Quenched free energy of a disordered helix–coil chain

In this Zimm–Bragg model each unit of an infinite polymer is coil or helix. A step adds a unit, with weight u if coil or v if helix, times x unless it is the first unit of a helix. Steps are independently of type A with u = 3 or B with u = 6, with probabilities 2/3 and 1/3, and x = 3 and v = 1 throughout. Bound γ = lim ⟨ln Z⟩/N = −βf per step.

Bounds are rounded outwards (lower ones down, upper ones up), as are the least and greatest ratios below. Gaps come from the printed numbers.

The state is the last unit, coil or helix. From the old state (row) to the new (column), the transfer matrices are A = [9 1; 9 3] and B = [18 1; 18 3].

By Jensen, averaging Z itself bounds γ from above: (2/3)A + (1/3)B = [12 1; 12 3] has the characteristic polynomial λ² − 15λ + 24 and top eigenvalue (15 + √129)/2 ≈ 13.1789, so γ ≤ 2.5787. Multiplying each type's matrix by some c > 0 only adds ⟨ln c⟩ to γ, but can improve this annealed bound (Morita). Annealing shifts the types' frequencies to 0.517 and 0.483, and c = (7, 4) counters that. It gives [66 6; 66 18], with eigenvalue 42 + 18√3 ≈ 73.1769, and subtracting (2/3) ln 7 + (1/3) ln 4 leaves γ ≤ 2.5336. Such weights on runs of 2, 3 and 4 steps give 2.5330723, 2.5330722 and 2.5330722. From below, ln Z is convex in the entries' logarithms, so each entry may be replaced by its geometric mean: [11.3393 1; 11.3393 3] has eigenvalue 12.5292, and γ ≥ 2.5280.

End the product of matrices with the column e = (3, 4), which doesn't change γ. A step M after the k steps W multiplies Z by a weighted mean of the ratios of WMe's components to We's, whatever came earlier. So the mean logarithms of the least and greatest ratio bound γ.
k = 0: Ae = (31, 39): 39/4 to 31/3; Be = (58, 66): 33/2 to 58/3. So (2/3) ln(39/4) + (1/3) ln(33/2) ≤ γ ≤ (2/3) ln(31/3) + (1/3) ln(58/3), or 2.452 ≤ γ ≤ 2.545.
k = 1: AAe = (318, 396): 132/13 to 318/31; ABe = (588, 720): 240/13 to 588/31; BAe = (597, 675): 225/22 to 597/58; BBe = (1110, 1242): 207/11 to 555/29. So (4/9) ln(132/13) + (2/9) ln(240/13) + (2/9) ln(225/22) + (1/9) ln(207/11) ≤ γ ≤ (4/9) ln(318/31) + (2/9) ln(588/31) + (2/9) ln(597/58) + (1/9) ln(555/29), or 2.520 ≤ γ ≤ 2.535.
k = 2: AAAe = (3258, 4050): 225/22 to 543/53; AABe = (6012, 7452): 207/11 to 1002/53; ABAe = (6048, 7398): 411/40 to 72/7; ABBe = (11232, 13716): 381/20 to 936/49; BAAe = (6120, 6912): 256/25 to 10.252; BABe = (11304, 12744): 472/25 to 18.935; BBAe = (11421, 12771): 473/46 to 10.290; BBBe = (21222, 23706): 439/23 to 19.119. The unrounded ratios give 2.5312 ≤ γ ≤ 2.5334.
k = 3: AAAAe = (33372, 41472): 256/25 to 10.244; AAABe = (61560, 76464): 472/25 to 18.896; AABAe = (61830, 76626): 473/46 to 10.285; AABBe = (114804, 142236): 439/23 to 19.096; ABAAe = (61992, 75816): 10.248 to 41/4; ABABe = (114480, 139968): 18.919 to 265/14; ABBAe = (115560, 141102): 10.287 to 535/52; ABBBe = (214704, 262116): 19.110 to 497/26; BAAAe = (62694, 70794): 10.242 to 10.245; BAABe = (115668, 130572): 1209/64 to 189/10; BABAe = (116262, 131058): 10.283 to 10.286; BABBe = (215892, 243324): 19.093 to 19.099; BBAAe = (117072, 130896): 10.249 to 10.251; BBABe = (216216, 241704): 18.926 to 18.932; BBBAe = (218349, 243891): 10.288 to 10.289; BBBBe = (405702, 453114): 19.113 to 19.118. The unrounded ratios give 2.53280 ≤ γ ≤ 2.53311.

Gaps are relative to the plain annealed bound's excess over the last row's midpoint, 0.0456.
k | sequences | γ ≥ | γ ≤ | gap | time
3 | 16 | 2.53280 | 2.53311 | 0.68% | <0.01 s
4 | 32 | 2.533032 | 2.533078 | 0.10% | <0.01 s
5 | 64 | 2.5330663 | 2.5330730 | 0.015% | <0.01 s
6 | 128 | 2.53307132 | 2.53307231 | 0.0022% | <0.01 s

The periodic chain ABA = [1728 216; 2106 270] grows at 2.5323 per step, below γ. Long pure stretches, with eigenvalues 6 + 3√2 and (21 + 3√33)/2, give 2.5346, above γ.